Contact forces on a line: energy bounds for AAB, ABB and AABB with masses 1 : 4

Particles on a continuous line, at zero total momentum, have H = Σpᵢ²/2mᵢ − Σgᵢⱼ δ(xᵢ − xⱼ), with ħ = 1, masses m_A = 1 and m_B = 4, and couplings g_AA = 0, g_AB = 3 and g_BB = −1. Like particles are bosons. Bound the bottom E of the spectrum of AAB, ABB and AABB, and test its stability.

Bounds given as decimals are rounded outwards (lower ones down, upper ones up), and decimal values of ε down. Percentages come from the printed numbers.

Pairs. If the kinetic energy is shared out as Σaᵢⱼpᵢⱼ², with pᵢⱼ conjugate to xᵢ − xⱼ, each attractive pair contributes at least −g²/4a. With μ the reduced mass, the naive a = 1/[2μ(N − 1)], for N particles, drops the pairs' overall motion, and Hall and Post's a = (mᵢ + mⱼ)/(2μΣm) does not. Their optimized version also mixes spectators' momenta into each pᵢⱼ (particles are numbered alphabetically). Percentages are gaps to the best upper bound, relative to its size.
For AAB, the attractive pairs AB get a = 5/16 and E ≥ 2 × (−36/5) = −72/5 (99%), or a = 25/48 and E ≥ 2 × (−108/25) = −216/25 (19%). With p₁₃ = (p₁ − p₃)/2 − (75/188)p₂, the shares can be a = 0.6186, rounded down, and E ≥ −7.275 (0.55%).
For ABB, the attractive pairs AB get a = 5/16 and E ≥ 2 × (−36/5) = −72/5 (118%), or a = 25/72 and E ≥ 2 × (−162/25) = −324/25 (97%). With p₁₂ = (p₁ − p₂)/2 − (1/1202)p₃, the shares can be a = 0.4994, rounded down, and E ≥ −9.011 (37%).
For AABB, the attractive pairs AB get a = 5/24 and E ≥ 4 × (−54/5) = −216/5 (168%), or a = 5/16 and E ≥ 4 × (−36/5) = −144/5 (79%). With p₁₃ = (p₁ − p₃)/2 − (19/72)p₂ − (17/144)p₄, the shares can be a = 0.4283, rounded down, and E ≥ −21.02 (30%).

Orderings. Cut space into the orderings of the particles, and split each contact's g into shares y and y′ for the two orderings that meet there. In one ordering, give the particles numbers u that step up by y from left to right. Completing the squares |∂ᵢΨ + 2mᵢuᵢΨ|², with Σmu shifted to 0, absorbs those shares and leaves the energy ε = −2[Σmu² − (Σmu)²/Σm], so E ≥ min ε. One choice is y = g/2. Another is Barta's, 2mᵢuᵢ = −∂ᵢ ln ψ for ψ = exp(−Σκᵢⱼ|xᵢ − xⱼ|) with κ = μg, and then ε is ψ's local energy. Mirror images are counted together.
For AAB, κ = 0 (AA) and 12/5 (AB).
ordering | ε for y = g/2 | 2mu from ψ | its ε
AAB | −6 | −12/5, −12/5, 24/5 | −216/25
ABA | −9 | −12/5, 0, 12/5 | −144/25
Halving is limited by ABA, where u = (0, 3/2, 3) and E ≥ −2[18 − 9²/6] = −9 (24%). Barta's choice is limited by AAB, and gives E ≥ −216/25 (19%).
For ABB, κ = 12/5 (AB) and −2 (BB).
ordering | ε for y = g/2 | 2mu from ψ | its ε
ABB | −34/9 | −24/5, 22/5, 2/5 | −349/25
BAB | −36 | −2/5, 0, 2/5 | −1/25
Halving is limited by BAB, where u = (0, 3/2, 3) and E ≥ −2[153/4 − (27/2)²/9] = −36 (446%). Barta's choice is limited by ABB, and gives E ≥ −349/25 (112%).
For AABB, κ = 0 (AA), 12/5 (AB) and −2 (BB).
ordering | ε for y = g/2 | 2mu from ψ | its ε
AABB | −6 | −24/5, −24/5, 34/5, 14/5 | −149/5
ABAB | −261/5 | −24/5, 2, 0, 14/5 | −13
ABBA | −29/4 | −24/5, 2, −2, 24/5 | −601/25
BAAB | −36 | −14/5, 0, 0, 14/5 | −49/25
Halving is limited by ABAB, where u = (0, 3/2, 3, 9/2) and E ≥ −2[99 − 27²/10] = −261/5 (224%). Barta's choice is limited by AABB, and gives E ≥ −149/5 (85%).

Best shares. Maximizing min ε, with y + y′ ≥ g at each contact, is a convex problem, whose solution is rounded here. The last column compares its multipliers with the orderings' probabilities in the best one-term trial state, each rounded so that they add up to 1. For AAB:
ordering | y | ε | probability
AAB | 0, 1.65 | −7.260 | 0.551 / 0.521
ABA | 1.35, 1.35 | −7.290 | 0.449 / 0.479
So E ≥ −7.290, and with six decimals in y, E ≥ −7.274 (0.54%, 0.05 s).
For ABB:
ordering | y | ε | probability
ABB | 2.28, −0.46 | −8.318 | 0.760 / 0.568
BAB | 0.72, 0.72 | −8.295 | 0.240 / 0.432
So E ≥ −8.318, and with six decimals in y, E ≥ −8.312 (26%, 0.01 s).
For AABB:
ordering | y | ε | probability
AABB | 0, 2.52, −0.5 | −17.49 | 0.319 / 0.228
ABAB | 1.96, 0.48, 0.72 | −17.46 | 0.319 / 0.384
ABBA | 2.28, −0.5, 2.28 | −17.49 | 0.274 / 0.222
BAAB | 1.04, 0, 1.04 | −17.31 | 0.088 / 0.166
So E ≥ −17.49, and with six decimals in y, E ≥ −17.47 (8.4%, 0.02 s).

Upper bounds. The state exp(−Σ c × gap between neighbours) is continuous if each rate c depends only on the two groups that the gap separates, and an ordering then has weight Π1/c, as does its mirror image.
For AAB, ψ has c = 12/5 (A|AB) and 24/5 (B|AA), and the weighted mean of its ε gives E ≤ −36/5. Rates (2.5, 4.6) give −7.226, and a sum of six such terms gives −7.235 (0.2 s).
For ABB, ψ has c = 24/5 (A|BB) and 2/5 (B|AB), and the weighted mean of its ε gives E ≤ −71/35. Rates (4.1, 2.7) give −6.227, and a sum of six such terms gives −6.591 (0.4 s).
For AABB, ψ has c = 24/5 (A|ABB), 14/5 (B|AAB), 48/5 (AA|BB) and 14/5 (AB|AB), and the weighted mean of its ε gives E ≤ −12.44. Rates (4.4, 5.1, 8.6, 5.1) give −15.63, and a sum of six such terms gives −16.11 (0.9 s).

Result. The same method bounds the fragments, whose energies are the break-up thresholds. For AAB, −7.274 ≤ E ≤ −7.235. The thresholds obey E(AB) ≥ −18/5 and E(AA) ≥ 0, so AAB is stable by at least 3.6. For ABB, −8.312 ≤ E ≤ −6.591. The thresholds obey E(AB) ≥ −18/5 and E(BB) ≥ 0, so ABB is stable by at least 2.9. For AABB, −17.47 ≤ E ≤ −16.11. The thresholds obey E(ABB) ≥ −8.32, E(AAB) ≥ −7.28, E(AB) + E(AB) ≥ −7.20 and E(BB) + E(AA) ≥ 0, so AABB is stable by at least 7.7.